Lowest level of a dodecomino with hard, free and attractive walls

A B · ·
C D E F
G H I ·
J K L ·

In the union of these 12 unit squares, a particle has the energy ∫|∇ψ|² + ∮αψ², so that ∂ψ/∂n + αψ = 0 on the boundary. Here α = −1 along the right of B; α = 0 (free, or Neumann) along the bottom of F; and α = ∞ (hard, ψ = 0) on every other wall. Bound the lowest eigenvalue λ, in the continuum, and decide its sign. How does λ respond to a change of one wall?

Bounds are rounded outwards (lower ones down, upper ones up). Gaps come from the printed numbers.

Along a straight run of squares, the energy per unit probability is at least the lowest level of an interval with the same length and end coefficients.

direction | runs | length | α at the ends | level ≥
along x | AB | 2 | −1, ∞ | −0.917
along x | CDEF | 4 | ∞, ∞ | 0.616
along x | GHI, JKL | 3 | ∞, ∞ | 1.096
along y | ACGJ, BDHK | 4 | ∞, ∞ | 0.616
along y | EIL | 3 | ∞, ∞ | 1.096
along y | F | 1 | 0, ∞ | 2.467

No square's two runs are cheaper than A's, so slicing gives λ ≥ −0.301.

From above, try a piecewise bilinear ψ with these corner values:

 0  0  0  ·  ·
 0 11  0  0  0
 0 20 19  0  0
 0 17 17  0  ·
 0  0  0  0  ·

Summed over A to L, ∫|∇ψ|² = (484 + 484 + 1644 + 1492 + 1444 + 0 + 2076 + 40 + 1954 + 1156 + 1734 + 1156)/6 = 6832/3 and ∫ψ² = (484 + 484 + 2964 + 6346 + 1444 + 0 + 4116 + 12010 + 3892 + 1156 + 3468 + 1156)/36 = 9380/9. The integral of ψ² is 0 where α = −1. So λ ≤ 732/335 ≤ 2.186.

Hersch's method gives each shared edge its own number p, and adds p∫ψ² over that edge to the energy on one side and −p∫ψ² on the other, which changes nothing in total. Each square then separates into intervals with these Robin coefficients at their ends (α at walls), and λ is at least the lowest square's level. The table gives each interval's two coefficients and its ground state, with rounded constants and coordinates measured within the square, and adds up the exact levels, each rounded down.

square | x ends: ground state | y ends: ground state | level ≥
A | (∞, −0.6): sin(1.05x) | (−0.8, ∞): sin(0.759(1−y)) | 1.108 + 0.576 = 1.684
B | (0.6, −1): cosh(1.07x + 0.64) | (0.1, ∞): sin(1.63(1−y)) | −1.142 + 2.663 = 1.521
C | (∞, −0.8): sin(0.759x) | (0.3, 0.8): cos(0.981y − 0.30) | 0.576 + 0.962 = 1.538
D | (0.8, 1.2): cos(1.30x − 0.55) | (0, −0.1): cosh(0.322y) | 1.685 − 0.104 = 1.581
E | (−1.2, 1.2): exp(−1.2x) | (0.3, ∞): sin(1.74(1−y)) | −1.440 + 3.032 = 1.592
F | (−1.2, ∞): sinh(0.790(1−x)) | (0, ∞): cos(πy/2) | −0.625 + 2.467 = 1.842
G | (∞, −0.5): sin(1.17x) | (0.8, −0.3): sin(0.472y + 0.53) | 1.358 + 0.222 = 1.580
H | (0.5, 0.5): cos(0.960x − 0.48) | (0.8, 0): cos(0.791(1−y)) | 0.921 + 0.625 = 1.546
I | (−0.5, ∞): sin(1.17(1−x)) | (0.8, −0.3): sin(0.472y + 0.53) | 1.358 + 0.222 = 1.580
J | (∞, −0.6): sin(1.05x) | (∞, −0.8): sin(0.759y) | 1.108 + 0.576 = 1.684
K | (0.6, 0.6): cos(1.04x − 0.52) | (∞, −0.8): sin(0.759y) | 1.089 + 0.576 = 1.665
L | (−0.6, ∞): sin(1.05(1−x)) | (∞, −0.8): sin(0.759y) | 1.108 + 0.576 = 1.684

Hence λ ≥ 1.521, set by B. Subdividing tightens this. Each row below uses the optimal p on its grid for the lower bound, and Rayleigh–Ritz with piecewise biquadratic functions for the upper one. The best trial state's kinetic energy is 1.89. Graded parts grow as 1:3:5:… from both ends.

parts per side | numbers p | functions | lower | upper | gap/kinetic energy | time
1 | 16 | 35 | 1.574 | 1.900 | 17% | 10 ms
2 equal | 80 | 167 | 1.653 | 1.866 | 11% | 20 ms
4 graded | 352 | 719 | 1.740 | 1.832 | 4.9% | 50 ms
8 graded | 1472 | 2975 | 1.779 | 1.818 | 2.1% | 0.2 s
16 graded | 6016 | 12095 | 1.795 | 1.812 | 0.90% | 1.3 s

The attraction is too weak to pull λ below zero, which the printed certificate is the first to prove.

With a single wall changed, the same two methods give these enclosures of λ, for seven of the eight walls.

wall | α | lower | upper
bottom of F | 0 → ∞ | 1.799 | 1.821
right of B | −1 → 0 | 1.842 | 1.857
top of AB | ∞ → 0 | 0.327 | 0.377
left of ACGJ | ∞ → 0 | 0.9088 | 0.9174
top of EF | ∞ → 0 | 1.244 | 1.256
bottom of JKL | ∞ → 0 | 1.274 | 1.281
right of IL | ∞ → 0 | 1.327 | 1.339